A static Holstein distortion of the Hubbard model on the chain at n = 1

Spin-½ electrons move on an infinite one-dimensional lattice with sites A and B in each cell. Each cell's bonds, with the far end's cell offset in brackets, are A–B, B–A(1). Each site has two bonds.

  H = −Σ_bonds t T_ij + Σ_sites (U/2) q_i²,

with T_ij = Σ_σ (c†_iσ c_jσ + h.c.) and q_i = n_i − 1. Here t = 1 and U = 4. There is n = 1 electron per site, and e is the ground-state energy per site. A static distortion adds u n_i to H on A, and subtracts it on B, at an elastic cost Ku² per site, with |u| ≤ 4. For which K does the minimum of Φ = e(u) + Ku² provably lie at u ≠ 0, and where?

Bounds on e, Φ and |u| are rounded outwards (lower ones down, upper ones up), and the limits on K down. Gaps come from the printed numbers.

Lower bounds come from Anderson's argument. In a symmetry-averaged state equivalent terms have equal means, so one cell of H − μ Σ q_i has the same mean as any cluster operator h with the same total coefficient for each type of term. That mean is at least the lowest level of h over all particle numbers. All sites are equivalent. At u ≠ 0 only the symmetries that keep the distortion count, so some types split. The coefficients are optimized on the sites A0 B0 A1 B1, and then on A0 B0 A1 B1 A2 B2 A3, there with T_ij and S_i·S_j allowed on further pairs (S_i the spin at i), in 1 s a point. Sites are named by position, so B1 is site B of cell 1. Upper bounds are from matrix-product states of bond dimension up to 56. The gap between the two is given relative to the energy 0.5736 that the undistorted trial state gains over uncorrelated sites, filled at random so as to minimize just the on-site terms. At u = 0 these have energy 0.

At u = 0, with sites numbered from 1 as listed, the coefficients on four sites round to
  h = −(T_12 + T_34)/2 − T_23 + 0.35(q_1² + q_4²)/2 + 3.65(q_2² + q_3²)/2.
With 0, 1, 2, … electrons the lowest levels are about 4.00, 1.08, −0.81, −1.13, −1.360, −1.13, −0.81, 1.08, 4.00. The proved minimum gives e ≥ −1.3603/2 ≥ −0.6802.

At u = 2, the coefficients on four sites, at μ = 0, round to
  h = −0.5 T_12 − T_23 − 0.5 T_34 + 0.24 q_1² + 1.76 q_3² + 1.75 q_2² + 0.25 q_4² + 0.16 q_1 + 1.84 q_3 − 1.83 q_2 − 0.17 q_4.
The levels are about 4.00, 0.10, −1.46, −1.96, −2.157, −1.96, −1.47, 0.08, 4.00. The proved minimum gives e ≥ −2.1574/2 = −1.0787.

The table's other lower bounds, including all those on 7 sites, come from separate certificates that are not shown. Unless stated otherwise, what follows uses the better lower bound in each row.
u | lower bound, 4 sites | lower bound, 7 sites | upper bound | gap
0 | −0.6802 | −0.5934 | −0.5736 | 3.5%
0.25 | −0.6855 | −0.5986 | – | –
0.5 | −0.7016 | −0.6133 | −0.5914 | 3.8%
1 | −0.7690 | −0.6773 | −0.6501 | 4.7%
1.5 | −0.8914 | −0.8018 | −0.7801 | 3.8%
2 | −1.0787 | −1.0032 | −0.9934 | 1.7%
2.5 | −1.3350 | −1.2803 | −1.2767 | 0.63%
3 | −1.6545 | −1.6185 | −1.6171 | 0.24%
4 | −2.4306 | −2.4160 | – | –

The lattice distorts if some trial state has Φ below the lower bound at u = 0:
  u = 0.5: −0.5914 is too high
  u = 1: (−0.5934 + 0.6501)/1² proves it for K < 0.056
  u = 1.5: (−0.5934 + 0.7801)/1.5² proves it for K < 0.082
  u = 2: (−0.5934 + 0.9934)/2² proves it for K < 0.100
  u = 2.5: (−0.5934 + 1.2767)/2.5² proves it for K < 0.109
  u = 3: (−0.5934 + 1.6171)/3² proves it for K < 0.113
So u ≠ 0 for every K < 0.113. The bound from four sites would reach K < 0.104. If the trial energy at u = 0 were exact, the limit would be 0.115.

A symmetry reverses u, and e is concave in u since H is linear in it. So between grid points e lies above the chords of the lower bounds. At K = 0.091 the best trial state has Φ ≤ −1.6171 + 0.091 × 3² ≤ −0.7981.
range of u | slope of the chord | Φ is at least | verdict
0 to 0.25 | −0.0208 | −0.5946 | excluded
0.25 to 0.5 | −0.0588 | −0.5934 | excluded
0.5 to 1 | −0.128 | −0.5944 | excluded
1 to 1.5 | −0.249 | −0.5987 | excluded
1.5 to 2 | −0.4028 | −0.6392 | excluded
2 to 2.5 | −0.5542 | −0.7116 | excluded
2.5 to 3 | −0.6764 | −0.7995 | possible
3 to 4 | −0.7975 | −0.9600 | possible
Solving for the crossings, and rounding outwards, leaves 2.98 ≤ |u| ≤ 4.

At K = 0.063, u = 3 gives Φ ≤ −1.0501, which leaves 2.99 ≤ |u| ≤ 4. At K = 0.2, u = 0 gives Φ ≤ −0.5736, which leaves |u| ≤ 0.42. At K = 0.6, u = 0 gives Φ ≤ −0.5736, which leaves |u| ≤ 0.2.